A one-dimensional complex A₂BC with contact forces

The real line holds two bosons A of mass 4 and charge −1, one particle B of mass 2 and charge −1 and one particle C of mass 1 and charge 6. H = Σpᵢ²/2mᵢ + Σgᵢⱼδ(xᵢ − xⱼ) over six pairs (ħ = 1), with the charges' products g(AA) = 1, g(AB) = 1, g(AC) = −6 and g(BC) = −6. Is A₂BC stable, and where is the bottom E of its spectrum?

Decimal bounds, including those on the margin of stability, are rounded outwards (lower ones down, upper ones up). Percentages come from the printed bounds.

A pair of reduced mass μ has the cusp exp(−κ|x|), with κ = −μg: κ(AA) = −1 × 2 = −2, κ(AB) = −1 × 4/3 = −4/3, κ(AC) = 6 × 4/5 = 24/5 and κ(BC) = 6 × 2/3 = 4. So AC is bound at −½ × 24/5 × 6 = −72/5 and BC is bound at −½ × 4 × 6 = −12.

Hall–Post: the internal kinetic energy is the sum of the pairs' relative ones with weights (mᵢ + mⱼ)/11, and each weight divides that pair's energy. Dropping the AA and AB repulsion leaves E ≥ −2 × (72/5)/(5/11) − 12/(3/11) = −2684/25 = −107.3600.

Barta: E is at least the least Hψ/ψ of any positive ψ. The product ψ of the six cusps cancels every δ, and decays in each gap at the rate a = Σκ of the pairs spanning it. With vᵢ = −∂ᵢ ln ψ/mᵢ, the six orderings up to reflection have
ordering | a | v | Hψ/ψ = −Σ½mv² | probability
AABC | 22/15, 104/15, 68/5 | −11/30, −41/30, −10/3, 68/5 | −121/450 − 1681/450 − 100/9 − 2312/25 = −24209/225 | 0.0259
AACB | 22/15, 104/15, 4/3 | −11/30, −41/30, 28/5, 2/3 | −121/450 − 1681/450 − 392/25 − 4/9 = −4529/225 | 0.2645
ABAC | 22/15, 82/15, 68/5 | −11/30, −2, −61/30, 68/5 | −121/450 − 4 − 3721/450 − 2312/25 = −23629/225 | 0.0329
ABCA | 22/15, 82/15, 22/15 | −11/30, −2, 4, 11/30 | −121/450 − 4 − 8 − 121/450 = −2821/225 | 0.3050
ACAB | 22/15, 82/15, 4/3 | −11/30, −4, 31/30, 2/3 | −121/450 − 8 − 961/450 − 4/9 = −2441/225 | 0.3355
BAAC | 4/3, 82/15, 68/5 | −2/3, −31/30, −61/30, 68/5 | −4/9 − 961/450 − 3721/450 − 2312/25 = −23249/225 | 0.0362
The least value, in AABC, proves E ≥ −24209/225 ≥ −107.5956. The probabilities go as 1/Πa, and averaging with their unrounded values gives E ≤ −22.7709.

The v need not be a gradient. Squaring ∂ᵢ + mᵢvᵢ proves E ≥ −max Σ½mv² whenever the separation speeds of two neighbours, before and after their exchange, add up to at least −2g: −2 for AA, −2 for AB, 12 for AC and 12 for BC. The optimum rounds to this, with v reversed and negated in mirror images.
ordering | v | Σ½mv²
AABC | 0, −0.75, −2.93, 8.84 | 48.7827
AACB | −1.31, −2.31, 4.66, 4.89 | 48.8743
ABAC | −0.09, −1.59, −1.41, 9.19 | 48.74855
ABCA | −1.94, −3.97, 2.03, 3.43 | 48.87835
ACAB | −3.47, −2.34, 2.69, 2.72 | 48.6902
BAAC | −0.12, −0.62, −1.62, 9.25 | 48.81325
In BAAC, for instance, BA has −0.5 − 1.5 = −2 with ABAC, AA has 2 × (−1) = −2 and AC has 10.87 + 1.13 = 12 with BACA. Hence E ≥ −48.87835.

For an upper bound, let the rate in a gap depend freely on the two groups that it separates: a = 6.6 for A–ABC, 5 for B–A₂C, 10.8 for C–A₂B, 10 for A₂–BC and 9.7 for AB–AC.
ordering | probability | v | Σ½mv² | contacts Σga
AABC | 0.1056 | −1.65, −0.85, −0.4, 10.8 | 65.37 | 6.6 + 10 − 64.8 = −48.2
AACB | 0.2282 | −1.65, −0.85, 5, 2.5 | 25.64 | 6.6 − 60 − 30 = −83.4
ABAC | 0.1089 | −1.65, −1.55, −0.275, 10.8 | 66.32 | 6.6 + 9.7 − 64.8 = −48.5
ABCA | 0.1782 | −1.65, −1.55, 3.1, 1.65 | 18.10 | 6.6 − 58.2 − 39.6 = −91.2
ACAB | 0.2353 | −1.65, −3.1, 1.175, 2.5 | 19.26 | −39.6 − 58.2 + 5 = −92.8
BAAC | 0.1438 | −2.5, −1.175, −0.275, 10.8 | 67.48 | 5 + 9.7 − 64.8 = −50.1
The unrounded entries give E ≤ −37.2557, and sums of 3, 8 and 24 such functions, with identical particles told apart and then symmetrized, give −38.0823, −39.4064 and −39.8136 (1.1 s).

Against E ≤ −39.8136, relative gaps are 170% for Hall–Post, 170% for Barta and 23% for the unrounded v, whose bound is −48.7959 (20 ms). Dropping the AA repulsion lowers that to −50.948. Dropping the AB repulsion lowers that to −52.899. Uncertified, the optimum's multipliers (and the trial state) give probability 0.151 (0.217) to ACAB, 0.170 (0.214) to AACB and 0.227 (0.165) to BAAC, the trial state's three likeliest orderings, while ⟨δ⟩ is 1.51 (3.20) for AA, 1.44 (2.72) for AB, 6.00 (5.23) for AC and 4.99 (4.25) for BC.

The same bound on the fragments gives thresholds of at least −33.8140 for B + A₂C, at least −29.2765 for A + ABC, −72/5 for AB + AC, −12 for A₂ + BC and 0 for C + A₂B. So A₂BC is stable, by at least 5.9996, or about 15% of |E|.